Two electrons in an elliptic quantum dot in a magnetic field

Two electrons in a trap with frequencies 1 and 1.2, and a magnetic field of cyclotron frequency 1, have the relative Hamiltonian H = p² + ¼[1.25x² + 1.69y²] − 0.5L + λ/r on ℝ², in oscillator units, with λ = 9 and L the angular momentum. E₁ ≤ E₂ ≤ … are its triplet levels that are odd under inversion.

Bounds, including ρ, are rounded outwards (lower ones down, upper ones up), and the starting bound on E₁₃ is lowered by a further 0.001. Gaps come from the printed numbers.

At λ = 0 the modes have frequencies ½[√(2.2² + 1²) ∓ √(0.2² + 1²)], so the levels 0.6984(i + ½) + 1.7182(j + ½), with i + j odd, begin with 1.9067 at (1, 0), 2.9265 at (0, 1), 3.3035 at (3, 0), 4.3233 at (2, 1), 4.7003 at (5, 0), 5.3431 at (1, 2), 5.7201 at (4, 1), 6.0971 at (7, 0), 6.3629 at (0, 3), 6.7399 at (3, 2), 7.1169 at (6, 1), 7.4939 at (9, 0) and 7.7597 at (2, 3). The tangent 9/r ≥ 13.5/2.71 − 4.5r²/2.71³ takes 0.90441 off each squared trap frequency, leaving modes 0.17893 and 1.26458. So E₁ ≥ 5.882 from 4.98155 + 1.5 × 0.17893 + 0.5 × 1.26458 and E₂ ≥ 6.240 from 4.98155 + 3.5 × 0.17893 + 0.5 × 1.26458.

Trial functions are rᵏ exp(ilθ) exp(−0.3r²), with θ the angle from the x axis and |l| ≤ k ≤ D. H sends rᵏ to (l² − k²)rᵏ⁻² + λrᵏ⁻¹ + (1.2k + 1.2 − 0.5l)rᵏ + (0.0625 − 0.11 cos²θ)rᵏ⁺², and between l = −1, 1 and 3, cos²θ has diagonal 1/2, 1/2, 1/2 and couplings 1/4 and 1/4.

Levels rise with λ, and if Eₙ₊₁ ≥ ρ, a state with mean η < ρ and variance σ² proves Eₙ ≥ η − σ²/(ρ − η). So start from E₁₃ ≥ 7.758, and raise λ while the Ritz value of E₁₂ (D = 28) stays under that.
λ | Ritz values just below η | η − σ²/(ρ − η) | from here on
0.75 | 6.31, 6.69, 7.13, 7.36 | 7.6861 − (5.9×10⁻¹⁶)/(7.758 − 7.6861) | E₁₂ ≥ 7.686
1.5 | 6.33, 6.53, 7.01, 7.51 | 7.6063 − (4.1×10⁻²¹)/(7.686 − 7.6063) | E₁₁ ≥ 7.606
1.5 | 6.21, 6.33, 6.53, 7.01 | 7.5102 − (1.3×10⁻²²)/(7.606 − 7.5102) | E₁₀ ≥ 7.51
2.5 | 5.70, 6.71, 6.75, 6.82 | 7.4252 − (3.1×10⁻²⁵)/(7.51 − 7.4252) | E₉ ≥ 7.425
3.5 | 5.87, 6.20, 7.09, 7.11 | 7.2547 − (3.2×10⁻²²)/(7.425 − 7.2547) | E₈ ≥ 7.254
3.75 | 5.16, 5.95, 6.32, 7.17 | 7.2043 − (8.8×10⁻²⁰)/(7.254 − 7.2043) | E₇ ≥ 7.204
3.75 | 4.86, 5.16, 5.95, 6.32 | 7.1674 − (1.8×10⁻¹⁸)/(7.204 − 7.1674) | E₆ ≥ 7.167
5.5 | 4.95, 5.55, 6.04, 6.51 | 7.1281 − (1.8×10⁻²³)/(7.167 − 7.1281) | E₅ ≥ 7.128
7.25 | 5.72, 6.22, 6.85 | 7.0694 − (1.2×10⁻²⁰)/(7.128 − 7.0694) | E₄ ≥ 7.069
7.5 | 5.82, 6.32 | 6.9584 − (1.7×10⁻²³)/(7.069 − 6.9584) | E₃ ≥ 6.958
9 | 6.43 | 6.8777 − (1.4×10⁻²²)/(6.958 − 6.8777) | E₂ ≥ 6.877

At λ = 9, take ρ = 6.877. The same inequality, Temple's, now bounds E₁ from the unrounded η and σ². E₁'s gap is relative to its Coulomb shift 4.52.
D | functions | E₁ | σ² for E₁ | gap | time
4 | 12 | [6.31, 6.45] | 0.058 | 3.1% | 8 ms
6 | 24 | [6.4215, 6.4275] | 0.0027 | 0.13% | 10 ms
8 | 40 | [6.42624, 6.42645] | 9.1×10⁻⁵ | 0.0046% | 10 ms
12 | 84 | [6.426419839, 6.426419927] | 3.9×10⁻⁸ | 1.9×10⁻⁶% | 40 ms
Neither 2.9265 nor 6.240 could have served as Temple's ρ for E₁. E₁'s trial state has weights 0.0001, 0.0221, 0.7004, 0.2616, 0.0153, 0.0004 in l = −3, −1, 1, 3, 5, 7, and under 0.0001 in each other l.